O(8) quantum rotors on the anisotropic triangular lattice

Each site of the infinite anisotropic triangular lattice (parallel chains, joined by zigzag bonds) has a unit vector n with 8 components, whose squared angular momentum L² has levels l(l + 6). A site has 2 chain bonds and 4 zigzag bonds.
H = ½ Σ L_i² − 8 Σ_chain n_i·n_j − 4 Σ_zigzag n_i·n_j.
Bound the ground-state energy per site, e.

Bounds are rounded outwards (lower ones down, upper ones up). Gaps come from the printed bounds.

Write the coupling as −16n·γn, where the matrix γ has 1/4 on chain bonds and 1/8 on zigzag bonds. Then −1 ≤ γ ≤ 1, and dropping L² gives e ≥ −16. Next give each bond the share |γ_ij| of its ends' kinetic energy. Its ground state is rotation invariant, and there it is |γ_ij| times the pendulum L² − 32 cos θ, with cos θ = n_i·n_j, which is tridiagonal on the zonal harmonics C_l, since cos θ C_l = ((l + 6)C_(l+1) + l C_(l−1))/(2l + 6). Its off-diagonal entries are negative, so putting any positive numbers in place of the C_l bounds it by the least ratio of a row's value to its C_l. Successive ratios C_l/C_(l−1) = 0.372, 0.292, 0.234, 0.196, 0.223, 1, 1, … give at least −11.94. The shares add up to ½ per site, so e ≥ −5.970.

Completing a square gives L_i² ≥ div F_i − F_i² for any tangent field F_i. For a matrix B = b(γ), let F_i be the part of (Bn)_i tangent to the sphere, and s = n_i·(Bn)_i. Then L_i² ≥ 7(B_ii − s) + s² − (Bn)_i², and s² − 7s ≥ −49/4. What is left of H is a quadratic form in unit vectors, which its extreme eigenvalue bounds, so
e ≥ (7/2) tr b − 49/8 − ½ max(b² + 32γ),
with the trace taken per site and the maximum over −1 ≤ γ ≤ 1. Closed walks, with steps u = 1/4 and v = 1/8, give tr γ² = 2u² + 4v² = 3/16, tr γ³ = 12uv² = 3/64, tr γ⁴ = 6u⁴ + 48u²v² + 36v⁴ = 81/1024, tr γ⁵ = 120u³v² + 240uv⁴ = 45/1024 and tr γ⁶ = 20u⁶ + 360u⁴v² + 1260u²v⁴ + 400v⁶ = 195/4096, while tr γ = 0.
b = 5.26 − 3.04γ has tr b = 5.26 and b² + 32γ = 27.6676 + 0.0192γ + 9.2416γ² ≤ 36.929, so e ≥ −6.180.
b = 5.72 − 3.13γ − 1.54γ² has tr b = 5.43125 and b² + 32γ = 32.7184 − 3.8072γ − 7.8207γ² + 9.6404γ³ + 2.3716γ⁴ ≤ 33.103, so e ≥ −3.668.
b = 5.72 − 2.86γ − 1.27γ² − 0.73γ³ has tr b ≈ 5.44766 and b² + 32γ = 32.7184 − 0.7184γ − 6.3492γ² − 1.0868γ³ + 5.7885γ⁴ + 1.8542γ⁵ + 0.5329γ⁶ ≤ 32.74, so e ≥ −3.429.
The spherical model's b = √(32 − 32γ) has tr b ≥ 5.4598 by Gauss quadrature, so e ≥ −3.016, which is the spin-wave energy less 49/8.

From above, independent rotors with |ψ|² = exp(κ cos θ) have ⟨cos θ⟩ = m(κ) = I₄(κ)/I₃(κ) and energy (7/8)κm − 16m². At κ = 7.2, m = 0.6072 and e ≤ −2.073. Let |ψ|² be the distribution of the directions of Gaussian vectors, each component with covariance R = (32 + 0.22 − 32γ)^(−1/2), plus 0.048 in every entry. Their correlation ρ ≥ 0.368717 and 0.326765 across bonds gives ⟨n_i·n_j⟩ = (1225π/4096)ρ ₂F₁(½, ½; 5; ρ²) ≥ 0.348850 and 0.308689. The kinetic energy is ⅛ of the Fisher information under rotations, which forgetting the lengths can't raise. So it is at most 7(R_ii (R⁻¹)_ii − 1) ≤ 3.00019, and e ≤ 3.00019 − 8 × 0.348850 − 8 × 0.308689 ≤ −2.260.

The table collects the lower bounds, by the degree of b. Gaps to −2.260 are relative to the best trial state's |e|, 2.260.
method | e ≥ | gap | seconds
single bonds | −5.970 | 164% | –
degree 1 | −6.180 | 173% | 0.006
degree 2 | −3.668 | 62% | 0.007
degree 3 | −3.429 | 52% | 0.01
degree 5 | −3.147 | 39% | 0.02
degree 8 | −3.051 | 35% | 0.09
square root | −3.016 | 33% | 0.1
So −3.016 ≤ e ≤ −2.260. Second-order perturbation theory gives −(64 + 2 × 16)/56 ≈ −1.714, above a trial state. Spin waves give −16 + 7/2 × 5.460 ≈ 3.11, above a trial state.

With N components, the coupling scaled as N(N − 1), and the better lower bound's gap relative to the size of the upper bound:
N | factor | e ≥ (bonds) | e ≥ (square root) | e ≤ | state | gap
2 | 1/28 | −0.235 | −0.181 | −0.103 | product | 76%
3 | 3/28 | −0.675 | −0.428 | −0.270 | product | 59%
5 | 5/14 | −2.18 | −1.19 | −0.79 | product | 51%
9 | 9/7 | −7.64 | −3.81 | −2.94 | Gaussian | 30%
16 | 30/7 | −25.14 | −11.93 | −10.33 | Gaussian | 15%
32 | 124/7 | −103.09 | −47.37 | −44.10 | Gaussian | 7.4%